Rydberg blockade on a 9×3 array, at detuning Δ = 3

27 atoms sit on a square grid of spacing 1:
  1  2  3
  4  5  6
  7  8  9
 10 11 12
 13 14 15
 16 17 18
 19 20 21
 22 23 24
 25 26 27
A radius of 2.1 blockades 104 pairs. No such pair may be doubly excited. In units of half the Rabi frequency, H = −Σ σˣᵢ − Δk on the allowed configurations, where k counts excited atoms and Δ = 3. Bound the lowest energy E₀.

Bounds, including those on Hψ/ψ, ⟨k⟩ and the cliques' levels, are rounded outwards (lower ones down, upper ones up). Widths come from the printed bounds.

Keeping the blockade only inside the cliques {1,2,3,5}, {4,7,8,10}, {6,9,12}, {11,13,14,15,17}, {16,19,20,22}, {18,21,24}, {23,25,26,27} enlarges the space, which can only lower the energy. Each clique is then a superatom whose drive grows as √size, with lowest level −(3 + √(9 + 4×5))/2 > −4.193, −(3 + √(9 + 4×4))/2 = −4 and −(3 + √(9 + 4×3))/2 > −3.792, so E₀ ≥ −4.193 − 4×4 − 2×3.792 = −27.777.

Off-diagonal elements are ≤ 0, so E₀ ≥ min Hψ/ψ for any ψ > 0 (Barta). The N(k) configurations with k excitations leave at most F(k) atoms free to be excited. Take ψ = 0.91ᵏ. Then Hψ/ψ (last column) is lowest for an excited set that leaves the most free:
k | N | such a set | its free atoms | F | −k/0.91 − 3k − 0.91F ≥
0 | 1 | {} | {1…27} | 27 | −24.57
1 | 27 | {1} | {6,8…27} | 21 | −23.21
2 | 247 | {1,6} | {10,11,13…27} | 17 | −23.67
3 | 918 | {1,6,10} | {15,17…27} | 12 | −23.22
4 | 1352 | {1,6,10,15} | {19,20,22…27} | 8 | −23.68
5 | 674 | {1,6,10,15,19} | {24,26,27} | 3 | −23.23
6 | 70 | {1,6,10,15,19,24} | {} | 0 | −24.6
So this ψ gives E₀ ≥ −24.60. From above, ψ = 2.6ᵏ weights the rows by N×6.76ᵏ, mostly k = 3 (1.47%), k = 4 (14.62%), k = 5 (49.27%) and k = 6 (34.59%). The unrounded weights give ⟨k⟩ ≥ 5.1685, so E₀ ≤ −(3 + 2/2.6)⟨k⟩ ≤ −19.48.

Now let ψ be any function of k. Barta gives E₀ ≥ −23.63 if every ratio r(k) = ψ(k+1)/ψ(k) has F(k)r(k) ≤ 23.63 − 3k − k/r(k−1). Rounding each down:
  r(0) = 23.63/27 → 0.875
  r(1) = (23.63 − 3 − 1/0.875)/21 → 0.927
  r(2) = (23.63 − 6 − 2/0.927)/17 → 0.91
  r(3) = (23.63 − 9 − 3/0.91)/12 → 0.944
  r(4) = (23.63 − 12 − 4/0.944)/8 → 0.924
  r(5) = (23.63 − 15 − 5/0.924)/3 → 1.072
and finally 23.63 − 18 − 6/1.072 ≈ 0.033 ≥ 0. This is a tridiagonal eigenproblem with squared off-diagonals (k+1)F(k) = 27, 42, 51, 48, 40, 18. Rayleigh's upper bound replaces F(k) by its mean (k+1)N(k+1)/N(k), giving 27, 2²×247/27 ≈ 36.6, 3²×918/247 ≈ 33.4, 4²×1352/918 ≈ 23.6, 5²×674/1352 ≈ 12.5, 6²×70/674 ≈ 3.74.

Or each excited atom brings its own factor:
atoms | neighbours | factor | true occupation ≈
1, 3, 25, 27 | 1: {2,3,4,5,7} | 1.09 | 0.39
2, 26 | 2: {1,3,4,5,6,8} | 1.09 | 0.07
4, 6, 22, 24 | 4: {1,2,5,6,7,8,10} | 1 | 0.28
7, 9, 19, 21 | 7: {1,4,5,8,9,10,11,13} | 0.87 | 0.14
10, 12, 16, 18 | 10: {4,7,8,11,12,13,14,16} | 1.03 | 0.30
13, 15 | 13: {7,10,11,14,15,16,17,19} | 0.96 | 0.18
5, 23 | 5: {1,2,3,4,6,7,8,9,11} | 0.2 | 0.001
8, 20 | 8: {2,4,5,6,7,9,10,11,12,14} | 0.81 | 0.03
11, 17 | 11: {5,7,8,9,10,12,13,14,15,17} | 0.89 | 0.07
14 | 14: {8,10,11,12,13,15,16,17,18,20} | 0.21 | 0.002
Of the 3289 configurations, none is worse than the first of these three:
  {1,8,15,16,23} excited, none free: −15 − 1/1.09 − 1/0.81 − 1/0.96 − 1/1.03 − 1/0.2 ≥ −24.165
  {5,12,13,21,22} excited, none free: −15 − 1/0.2 − 1/1.03 − 1/0.96 − 1/0.87 − 1/1 ≥ −24.162
  {3,4,12,13,20,25} excited, none free: −18 − 2/1.09 − 1/1 − 1/1.03 − 1/0.96 − 1/0.81 ≥ −24.082
So E₀ ≥ −24.165, against −24.60 with one factor.

Barta's and Rayleigh's bounds, each optimized separately, with parameters counted after symmetry and widths relative to the 2.9392 that driving provably gains below −18:
  ψ(k), from the two tridiagonal eigenvalues (6 parameters): [−23.6210, −19.7566], 131%
  a factor per excited atom (10 parameters, 0.1 s): [−24.0789, −20.2805], 129%
  × a function of k (15 parameters): [−22.9566, −20.3471], 89%
  × a factor per free atom (25 parameters, 0.2 s): [−21.5536, −20.7657], 27%
  × pair factors at distance 2 in the blockade graph (56 parameters, 0.6 s): [−21.2820, −20.8016], 16%
  eigenvector (all 3289 configurations): [−20.9393, −20.9392]

Eigenvectors also give E₀ ≥ −19.6653 at Δ = 2.75 and −22.2443 at 3.25. By concavity in Δ, the ground state's ⟨k⟩ lies between 4(20.9392 − 19.6653) = 5.0956 and 4(22.2443 − 20.9392) = 5.2204. So a measurement finds one of the 70 maximum independent sets with probability ≥ ⟨k⟩ − 5 ≥ 0.0956 (numerically 0.42).